CO₂²¹⁺ as an equilateral triangle, lowest π state: a two-sided bound from Temple's inequality, with the next level bounded by Sturmians

An electron moves around these fixed nuclei, with positions (x, y, z) in bohr:
  1: charge 6 at (0.5, 0, 0)
  2: charge 8 at (−0.106, 0.35, 0)
  3: charge 8 at (−0.106, −0.35, 0)
E is the lowest level that is odd in z. In atomic units, without the constant repulsion between the nuclei, H = −∇²/2 + V, where V is the sum over the nuclei of −(charge)/(distance from the nucleus). The lowest such state is χ = z times a positive function, as it has no nodes beyond those that its symmetry forces. Since ∇²χ = 0, ∇²(χf) = χΔf, where Δf = ∇²f + 2∇χ·∇f/χ.
A variational calculation with many Gaussians gives E ≈ −28.465 (computed). It guides the search, but the proof does not rely on it. The task is to bound E from both sides, without a basis set. Proved bounds are rounded outwards at each step, and the window comes from the printed bounds.

Let E₁ be the next level among states that are odd in z and even in y, as the lowest one is. On these states (H − E)(H − E₁) ≥ 0, as no level lies between. For a trial state with mean ⟨H⟩ < E₁ and variance σ² = ⟨H²⟩ − ⟨H⟩², that gives
  ⟨H⟩ − σ²/(E₁ − ⟨H⟩) ≤ E ≤ ⟨H⟩ (Temple's inequality).
E₁ may be replaced by a proved lower bound that is still above ⟨H⟩, but not by a variational estimate, which is too high. So first bound E₁ from below.

Let T = (k² − ∇²)/2. By the Birman–Schwinger principle, H has as many levels below −k²/2 as −kT⁻¹V has eigenvalues above k. For one nucleus of charge Z, that operator's eigenvalues are Z/n, and its eigenfunctions are the Sturmians of shell n, which are hydrogen-like orbitals that all have the exponent k. Keep the shells n ≤ N on each nucleus, and raise its other eigenvalues to Z/(N + 1). In the inner product ⟨f|T|g⟩, that gives
  −kT⁻¹V ≤ C + F,
where the number C is the sum of Z/(N + 1) over the nuclei, and F is the sum of Z(1/n − 1/(N + 1)) times the projection on each shell that is kept. F has finite rank, so its eigenvalues are those of a small matrix of the Sturmians' overlaps. These are polynomials times exponentials, such as (1 + kR) exp(−kR) for two 1s Sturmians a distance R apart. If C plus F's second largest eigenvalue on these states is at most k, then E₁ ≥ −k²/2. Each step tries one more shell on each group of nuclei, up to N = 3, and keeps the best if it gains enough. Here are the smallest such k, rounded up, as shells are added, where N is listed for the groups of nuclei {1} and {2, 3}:
  N | size of the matrix | C | k | F's two largest eigenvalues | −k²/2, rounded down
  2, 2 | 2 | 7.333 | 8.32 | 1.423, 0.982 | −34.62
  3, 2 | 4 | 6.833 | 8.2 | 1.592, 1.364 | −33.62
  2, 3 | 5 | 6.000 | 7.2 | 2.317, 1.193 | −25.92 (kept)
  3, 3 | 7 | 5.500 | 7.07 | 2.510, 1.562 | −25.00 (kept)
At k = 7.07, the condition was verified in interval arithmetic, which proves E₁ ≥ −25.

Terms that are alike share a coefficient, and are written as sums:
  Σ is over all the nuclei
  Σ_A is over nucleus 1
  Σ_B is over nuclei 2 and 3
  Σ_K is over the pairs (1, 2) and (1, 3), 0.70 apart
  Σ_L is over the pair (2, 3), 0.70 apart
  Σ_T is over the triple (1, 2, 3)
Inside a sum, a, b and d are the electron's distances from the first, second and third nucleus. So |∇a| = 1 and Δa = 4/a, and c = ∇a·∇b is the cosine of the angle between the directions to the two nuclei. Also r² = x² + y² + z².

Now take ψ = χP, with P a combination of Slater-like functions, so that Hψ = χ(VP − ΔP/2). The variance is the mean square of Hψ/ψ − ⟨H⟩, the deviation of the local energy. The tables of regions show where that is large, but do not steer the search. Each round scans a fixed list of functions, with exponents and constants sized from the variational calculation, skipping any that are nearly combinations of those in use. Of the candidates that do not raise ⟨H⟩ too far, it keeps the one that gives the least σ². The others shown are sampled afterwards, favouring a low σ² or ⟨H⟩ but leaving out near-ties with the one kept. These rounds are only computed, and the last state is then treated rigorously.

Using the computed E, draw an exponent at random near 0.9√(−2E), and round it. Start with equal orbitals on all the nuclei, P = Σ(exp(−7.3a)).
Then ⟨H⟩ ≈ −23.99 and σ² ≈ 200. As ⟨H⟩ is above −25, this gives no lower bound yet.

Round 1. The variance comes from these regions:
  region | probability | share of σ² | mean deviation there
  within 0.2 of nucleus 1 | 5% | 36% | 33
  within 0.2 of nucleus 2 or 3 | 9% | 35% | 21
  elsewhere | 86% | 29% | −4
Some of the candidates have these Laplacians:
  f = Σ_A(a² exp(−20a)), Δf = Σ_A((10 − 160a + 400a²) exp(−20a)).
  f = Σ_L(ab exp(−3.65a − 3.65b)), Δf = Σ_L((4a/b + 4b/a − 7.3a(3 + c) − 7.3b(3 + c) + 2c + 26.645ab(1 + c)) exp(−3.65a − 3.65b)).
With the coefficients that minimize σ² for each of the 90 candidates, the results include:
  function | its coefficient | ⟨H⟩ | σ²
  Σ_A(a² exp(−20a)) | −30 | −24.29 | 203
  Σ_L(ab exp(−3.65a − 3.65b)) | 43 | −27.21 | 21.3
  Σ_T(exp(−2.5a − 2.5b − 2.5d)) | 43 | −27.94 | 9.95
  Σ_T((a + b + d) exp(−2.5a − 2.5b − 2.5d)) | 25 | −28.22 | 3.51
Keep Σ_T((a + b + d) exp(−2.5a − 2.5b − 2.5d)). Rounded, P = Σ(exp(−7.3a)) + 30 Σ_T((a + b + d) exp(−2.5a − 2.5b − 2.5d)).
Then ⟨H⟩ ≈ −28.2 and σ² ≈ 3.6. Temple's correction is about 3.6/3.2 ≈ 1.1.

Round 2. The variance comes from these regions:
  region | probability | share of σ² | mean deviation there
  within 0.2 of nucleus 1 | 1% | 10% | 4
  within 0.2 of nucleus 2 or 3 | 2% | 20% | −6
  in between | 96% | 70% | 0.1
  over 1 from every nucleus | 1% | under 0.5% | 1.0
Some of the candidates have these Laplacians:
  f = Σ_L(exp(−5.84a − 1.46b) + exp(−1.46a − 5.84b)), Δf = Σ_L((−23.36/a − 5.84/b + 2.1316(17 + 8c)) exp(−5.84a − 1.46b) + (−5.84/a − 23.36/b + 2.1316(17 + 8c)) exp(−1.46a − 5.84b)).
  f = z² exp(−7.3√(0.2 + r²))/(0.2 + r²), Δf = (6/(0.2 + r²) − 65.7z²/((0.2 + r²)√(0.2 + r²)) − 18z²/(0.2 + r²)² + 53.29r²z²/(0.2 + r²)² + 36.5r²z²/((0.2 + r²)²√(0.2 + r²)) + 8r²z²/(0.2 + r²)³) exp(−7.3√(0.2 + r²)).
  f = Σ_A(exp(−10a)), Δf = Σ_A((100 − 40/a) exp(−10a)).
With the coefficients that minimize σ² for each of the 89 candidates, the results include:
  function | its coefficient | ⟨H⟩ | σ²
  Σ_L(exp(−5.84a − 1.46b) + exp(−1.46a − 5.84b)) | 11 | −28.433 | 0.801
  z² exp(−7.3√(0.2 + r²))/(0.2 + r²) | −14 | −28.228 | 2.80
  Σ_A(exp(−10a)) | −0.62 | −28.277 | 2.53
  Σ_L(exp(−7.3b)/(0.5 + a) + exp(−7.3a)/(0.5 + b)) | 3.6 | −28.353 | 1.85
Keep Σ_L(exp(−5.84a − 1.46b) + exp(−1.46a − 5.84b)). Rounded, P = Σ(exp(−7.3a)) + 60 Σ_T((a + b + d) exp(−2.5a − 2.5b − 2.5d)) + 10 Σ_L(exp(−5.84a − 1.46b) + exp(−1.46a − 5.84b)).
Then ⟨H⟩ ≈ −28.43 and σ² ≈ 0.82. Temple's correction is about 0.82/3.4 ≈ 0.24.

Round 3. The variance comes from these regions:
  region | probability | share of σ² | mean deviation there
  within 0.2 of nucleus 1 | 1% | 3% | −1.7
  within 0.2 of nucleus 2 or 3 | 3% | 14% | 0.2
  in between | 96% | 82% | within ±0.05
  over 1 from every nucleus | under 0.5% | 1% | 0.9
Some of the candidates have these Laplacians:
  f = Σ_L(exp(−3.65a − 3.65b)), Δf = Σ_L((−14.6/a − 14.6/b + 26.645(1 + c)) exp(−3.65a − 3.65b)).
  f = Σ_B(exp(−10a)), Δf = Σ_B((100 − 40/a) exp(−10a)).
  f = Σ_B(a² exp(−10a)), Δf = Σ_B((10 − 80a + 100a²) exp(−10a)).
  f = Σ_L((a² − b²) exp(−20a) + (b² − a²) exp(−20b)), Δf = Σ_L((−160a + 80b²/a + 400a² − 400b² + 80bc) exp(−20a) + (80a²/b − 160b − 400a² + 80ac + 400b²) exp(−20b)).
With the coefficients that minimize σ² for each of the 88 candidates, the results include:
  function | its coefficient | ⟨H⟩ | σ²
  Σ_L(exp(−3.65a − 3.65b)) | 4.8 | −28.435 | 0.757
  Σ_B(exp(−10a)) | −1.1 | −28.446 | 0.517
  Σ_B(a² exp(−10a)) | 29 | −28.449 | 0.475
  Σ_L((a² − b²) exp(−20a) + (b² − a²) exp(−20b)) | 1.3 | −28.439 | 0.645
Keep Σ_B(a² exp(−10a)). Rounded, P = Σ(exp(−7.3a)) + 50 Σ_T((a + b + d) exp(−2.5a − 2.5b − 2.5d)) + 10 Σ_L(exp(−5.84a − 1.46b) + exp(−1.46a − 5.84b)) + 30 Σ_B(a² exp(−10a)).
Then ⟨H⟩ ≈ −28.45 and σ² ≈ 0.48. Temple's correction is about 0.48/3.5 ≈ 0.14.

Round 4. The variance comes from these regions:
  region | probability | share of σ² | mean deviation there
  within 0.2 of nucleus 1 | 1% | 5% | −1.5
  within 0.2 of nucleus 2 or 3 | 3% | 13% | −0.6
  elsewhere | 96% | 82% | within ±0.05
Some of the candidates have these Laplacians:
  f = exp(−7.3√(0.5 + r²)), Δf = (53.29r²/(0.5 + r²) + 7.3r²/((0.5 + r²)√(0.5 + r²)) − 36.5/√(0.5 + r²)) exp(−7.3√(0.5 + r²)).
  f = Σ_K(exp(−3.65a − 3.65b)), Δf = Σ_K((−14.6/a − 14.6/b + 26.645(1 + c)) exp(−3.65a − 3.65b)).
  f = Σ_K(exp(−5a − 5b)), Δf = Σ_K((−20/a − 20/b + 50 + 50c) exp(−5a − 5b)).
  f = Σ_K(exp(−1.46a − 5.84b)), Δf = Σ_K((−5.84/a − 23.36/b + 2.1316(17 + 8c)) exp(−1.46a − 5.84b)).
With the coefficients that minimize σ² for each of the 87 candidates, the results include:
  function | its coefficient | ⟨H⟩ | σ²
  exp(−7.3√(0.5 + r²)) | −96 | −28.4503 | 0.406
  Σ_K(exp(−3.65a − 3.65b)) | 13 | −28.4589 | 0.193
  Σ_K(exp(−5a − 5b)) | 18 | −28.4618 | 0.160
  Σ_K(exp(−1.46a − 5.84b)) | 2.7 | −28.4501 | 0.406
Keep Σ_K(exp(−5a − 5b)). Rounded, P = Σ(exp(−7.3a)) + 75 Σ_T((a + b + d) exp(−2.5a − 2.5b − 2.5d)) + 17 Σ_L(exp(−5.84a − 1.46b) + exp(−1.46a − 5.84b)) + 50 Σ_B(a² exp(−10a)) + 18 Σ_K(exp(−5a − 5b)).
Then ⟨H⟩ ≈ −28.461 and σ² ≈ 0.16. Temple's correction is about 0.16/3.5 ≈ 0.046.

Round 5. The variance comes from these regions:
  region | probability | share of σ² | mean deviation there
  within 0.2 of nucleus 1 | 1% | 4% | 0.1
  within 0.2 of nucleus 2 or 3 | 3% | 28% | −0.3
  in between | 96% | 67% | 0.01
  over 1 from every nucleus | under 0.5% | 1% | 0.4
Some of the candidates have these Laplacians:
  f = Σ_L(ab exp(−5a − 5b)), Δf = Σ_L((4a/b + 4b/a − 10a(3 + c) − 10b(3 + c) + 2c + 50ab(1 + c)) exp(−5a − 5b)).
  f = Σ_L(exp(−5a − 5b)), Δf = Σ_L((−20/a − 20/b + 50 + 50c) exp(−5a − 5b)).
  f = exp(−10√(0.2 + r²)), Δf = (100r²/(0.2 + r²) + 10r²/((0.2 + r²)√(0.2 + r²)) − 50/√(0.2 + r²)) exp(−10√(0.2 + r²)).
  f = Σ_B(a² exp(−7.3a)), Δf = Σ_B((10 − 58.4a + 53.29a²) exp(−7.3a)).
With the coefficients that minimize σ² for each of the 85 candidates, the results include:
  function | its coefficient | ⟨H⟩ | σ²
  Σ_L(ab exp(−5a − 5b)) | 83 | −28.4625 | 0.128
  Σ_L(exp(−5a − 5b)) | 2.8 | −28.4620 | 0.158
  exp(−10√(0.2 + r²)) | 25 | −28.4629 | 0.123
  Σ_B(a² exp(−7.3a)) | no gain (meaning under about 1%)
Keep exp(−10√(0.2 + r²)). Rounded, P = Σ(exp(−7.3a)) + 60 Σ_T((a + b + d) exp(−2.5a − 2.5b − 2.5d)) + 14 Σ_L(exp(−5.84a − 1.46b) + exp(−1.46a − 5.84b)) + 40 Σ_B(a² exp(−10a)) + 13 Σ_K(exp(−5a − 5b)) + 25 exp(−10√(0.2 + r²)).
Then ⟨H⟩ ≈ −28.463 and σ² ≈ 0.13. Temple's correction is about 0.13/3.5 ≈ 0.037.
One more round still finds a gain, but only five rounds were planned, so stop here.

For the last state kept, integration with interval arithmetic on boxes, with separate bounds at the nuclei and far away, gives −28.4659 ≤ ⟨H⟩ ≤ −28.4598 and σ² ≤ 0.128. Temple's correction is at most 0.128/3.45 ≤ 0.0372, which proves −28.5031 ≤ E ≤ −28.4598, a window of 0.043.